The number of promoted electrons in HSiO⁺ from density matrices under an energy cap

HSiO⁺ is linear, in the order H–Si–O along z. It has Si–H = 1.49 Å and Si–O = 1.50 Å. Ĥ is the Coulomb Hamiltonian of 10 electrons (12 more are frozen) in 9 orbitals: 5σ² 6σ² 7σ² 2π⁴ of Hartree–Fock (RHF) in cc-pVDZ, and the 4 virtual combinations closest to the STO-3G space. Its rounded integrals define a finite-basis problem, not the continuum one. Energies are in mEh, with totals counted from E(RHF) = −363.997 Eh. The Fock levels are 5σ −1556 (79% on O), 6σ −973 (54% on Si), 7σ −820 (71% on O), 2π −755 (80% on O), 8σ −122 (46% on Si), 3π −119 (81% on Si) and 9σ 460 (62% on Si). Percentages are uncertified weights of orbitals on atoms and, below, of vectors in excitations i → a of the RHF determinant (only the largest are listed).

ψ is the lowest of 1436 ¹A₁ states (in C₂v), and A is the number of promoted electrons, the total occupation of the orbitals that RHF leaves empty. Operators are projected on these states. Enclose ⟨A⟩ in ψ by semidefinite programs over the 570 elements of the one- and two-electron density matrices, given the electron number N, the spin S and an upper bound U on the energy. Bounds are rounded outwards. Widths are taken from the printed bounds; other table entries, intermediate steps and diagnostics use unrounded values.

The one-electron matrix of A has the rounded eigenvalues 0 (×5), 1 (×4). Filling the unrounded ones from either end with 5 pairs gives A₋ = 0 ≤ A ≤ A₊ = 8. Every state has ⟨O†O⟩ ≥ 0 for O ~ aa (D), a†a† (Q) and a†a (G), and ⟨O†O + OO†⟩ ≥ 0 for aaa (T1) and a†aa (T2). For O ~ a†a that keep its spin and spatial symmetry, the eigenstate ψ also obeys 12 Brillouin equations ⟨[Ĥ, O]⟩ = 0 (B) and, being the lowest, stability, ⟨[O†, [Ĥ, O]]⟩ ≥ 0 (St). So ⟨A⟩ lies between the extremes of A over all density matrices that pass these tests and have ⟨Ĥ⟩ ≤ U; no gap is needed. With U = −118.08, from full CI, verified dual solutions give these intervals, whose widths are in units of 0.202, the distance from RHF's 0 to the uncertified true 0.202:
conditions | largest block | seconds | energy ≥ | ⟨A⟩ | width
D and occupations ≤ 2 | 21 | 0.48 | −5994 | [A₋, 7.64] | 38
DQ | 21 | 0.66 | −986 | [0.00, 5.09] | 25
DQG | 33 | 1.8 | −135 | [0.09, 0.47] | 1.9
DQG + B | 33 | 2.1 | −135 | [0.10, 0.47] | 1.8
DQG + T1 + T2 | 245 | 100 | −119.1 | [0.169, 0.252] | 0.41
DQG + T1 + T2 + B | 245 | 99 | −119.1 | [0.169, 0.251] | 0.41

B removes under 3% of the DQG width. It cannot raise the energy bound, since the relaxed set is closed under orbital rotations. T1 and T2 take the distance from that bound to U from 16.92 to 1.02, for which a square-root law predicts a width of 0.38×√(1.02/16.92) ≈ 0.093; it is 0.083. Keeping occupations between 0 and 2, DQG + B gives [0.09, 0.54] without D, [0.07, 0.71] without Q and [0.01, 5.07] without G.

On states of this N and S, with the squares O†O sorted by O's spin, the DQG certificates read, with rounded multipliers, A − 0.09 ⪰ 0.00340(U − Ĥ) + squares, whose mean in ψ includes 57% from singlet G, 18% from triplet G and 10% from singlet Q; and 0.47 − A ⪰ 0.00772(U − Ĥ) + squares, whose mean in ψ includes 58% from singlet G, 15% from triplet G and 13% from singlet Q. DQG's extreme one-electron density matrices (uncertified) differ most in:
element | of A | at the minimum | in ψ | at the maximum
8σ | 1 | 0.028 | 0.061 | 0.147
2π (one orbital) | 0 | 1.973 | 1.941 | 1.860
3π (one orbital) | 1 | 0.029 | 0.061 | 0.142
7σ | 0 | 1.978 | 1.956 | 1.909
The minimum has |⟨[Ĥ, O]⟩| = 23 for the rotation of 2π into 3π, and a violated doublet T2 condition, led by a†(6σ) a(6σ) a(8σ). The maximum has |⟨[Ĥ, O]⟩| = 23 for the rotation of 7σ into 9σ, and a violated doublet T2 condition, led by a†(6σ) a(6σ) a(8σ).

Looser caps give these intervals, beside the extremes over genuine states under the same cap:
cap U | all ¹A₁ states (uncertified) | DQG | DQG + B | DQG + B + St
none | – | [A₋, A₊] | [A₋, 7.18] | [A₋, 5.33]
0 (RHF) | [0.00, 0.89] | [A₋, 1.09] | [A₋, 1.08] | [A₋, 1.08]
−105.5 (CISD) | [0.09, 0.37] | [0.06, 0.56] | [0.06, 0.55] | [0.06, 0.55]
−118.08 (full CI) | [0.1988, 0.2055] | [0.09, 0.47] | [0.10, 0.47] | [0.10, 0.47]

With no cap, B and St leave 67% of DQG's interval, and B alone 90%. Every other configuration has A ≥ 1, so the RHF determinant has a weight of at least 0.749 in ψ.